The mean square radius and mean inverse square radius of a muon around an exponentially smeared nucleus, for l = 1

One particle moves in the 3D continuum with H = −½∇² + V, where V = −1/r + (1/r + 3/4) exp(−3r/2). Its lowest state with angular momentum l = 1 is ψ, with energy E₀. Enclose the mean square radius ⟨r²⟩ and the mean inverse square radius ⟨1/r²⟩, using trial functions that are r exp(−κr) times a polynomial of n terms. Bounds are rounded outwards. Widths are taken from the printed bounds; other table entries, intermediate steps and diagnostics use unrounded values.

The bound τ is rounded up, except where it multiplies another number. The table's energies E and the margin after “within” are rounded up too.

The exponential terms are positive, so V ≥ −1/r, and the second l = 1 level is at least that Coulomb problem's, β = −1/18.

Take the radial trial function φ = (1 + r/2)g, with g = r exp(−3r/5). Averages over the density g²r² are [rᵏ exp(−μr)] = (324/3125)(k + 4)!/(6/5 + μ)^(k + 5). Hφ = hg, with h = −4/(5r) + 11/50 − 9r/100 + (1/r + 5/4 + 3r/8) exp(−3r/2). The squared norm is 1 + 25/6 + 125/24 = 83/8, while [(1 + r/2)h] ≈ −6/25 − 9/50 + 1/12 − 15/16 + 128/10935 + 1792/59049 + 0.03211394 + 0.01338081 ≈ −1.18662 and [h²] ≈ 0.136281. So E ≈ −0.11437, which before rounding leaves the variance σ² ≈ 5.4353×10⁻⁵. By Temple and Eckart, φ's angle to ψ has tan θ ≤ τ = σ/(β − E) = 0.0073724/0.058817 ≈ 0.126.

A small angle alone does not bound an unbounded A. But expanding ⟨ψ|A|φ⟩ about either state shows that their means differ by at most τ(Δ + Δ_ψ), where Δ and Δ_ψ are the standard deviations of A in φ and ψ. For A = r², φ has ⟨A⟩ = 74500/2241 ≈ 33.24 and ⟨A²⟩ = 4221875/2241, so Δ = 27.91. The gap limits ψ's spread: Aψ's excited part has the energy ½⟨A′²⟩, so Δ_ψ² ≤ ⟨A′²⟩/(2(β − E)) = 34.00⟨r²⟩. The unknown X = ⟨r²⟩ then obeys X ≤ 36.74 + 0.7309√X, so X ≤ 41.45. From below, A ≥ 0 is enough (Weinhold): ⟨A⟩ ≥ ⟨ψ|A|φ⟩²/33.24 ≥ (33.24 − 0.1253×27.91)²/(33.24(1 + τ²)) ≈ 26.20.

For A = 1/r², Hardy's inequality for l = 1 gives A ≤ 8T/9. For l = 1, the kinetic energy T obeys T/2 − 1/r ≥ −1/4, so T ≤ 2(H + 1/4). The error δ = φ − ψ cos θ has ‖δ‖² ≤ τ²/(1 + τ²) = 0.0155 and, by Temple, ⟨δ|H − E₀|δ⟩ = E − E₀ ≤ σ²/(β − E) = 0.0009242. So ⟨δ|T|δ⟩ ≤ 2(0.000924 + 0.0155×0.1356) ≈ 0.0061. In φ, ⟨A⟩ = 134/2075 ≈ 0.06458, and since √⟨A⟩ is a norm, cos θ √⟨A⟩ in ψ is within 0.0733 of 0.2541. That gives [0.032, 0.109].

Each row takes the round κ with the least τ, in a range set by a numerical estimate of ⟨r⟩, with round coefficients up to n = 2 and Ritz vectors beyond, all evaluated in exact rationals. The times leave out the search:
n | κ | ms | E | σ | τ | ⟨r²⟩ in φ | in ψ | ⟨1/r²⟩ in φ | in ψ
1 | 3/8 | 0.8 | −0.111786 | 0.0219 | 0.390 | 53.33 | [18.8, 95.3] | 0.04688 | [0.000, 0.218]
2 | 3/5 | 2 | −0.114372 | 0.00737 | 0.126 | 33.24 | [26.2, 41.5] | 0.06458 | [0.032, 0.109]
3 | no smaller τ found | – | – | – | – | – | – | – | –
4 | 5/8 | 4 | −0.114650 | 0.00119 | 0.0202 | 36.95 | [35.6, 38.4] | 0.06048 | [0.0547, 0.0665]
6 | 1/2 | 8 | −0.114650 | 0.00112 | 0.0191 | 36.97 | [35.7, 38.3] | 0.06048 | [0.0551, 0.0662]
8 | 3/4 | 13 | −0.114651 | 0.000477 | 0.00808 | 36.97 | [36.4, 37.6] | 0.06048 | [0.0581, 0.0629]
12 | 4/5 | 18 | −0.114651 | 2.93×10⁻⁵ | 0.000496 | 36.970 | [36.937, 37.004] | 0.06048 | [0.06033, 0.06063]

The last intervals are 0.18% and 0.50% of their middles wide. Finite differences (uncertified) give ⟨r²⟩ = 36.97 and ⟨1/r²⟩ = 0.06048, and the rest of the spectrum from −0.0523, so β keeps 95% of the gap. The worked φ's true tan θ is 0.063, against 0.13. For ⟨r²⟩, the true Δ_ψ is 32.7, against the last row's bound of 35.4.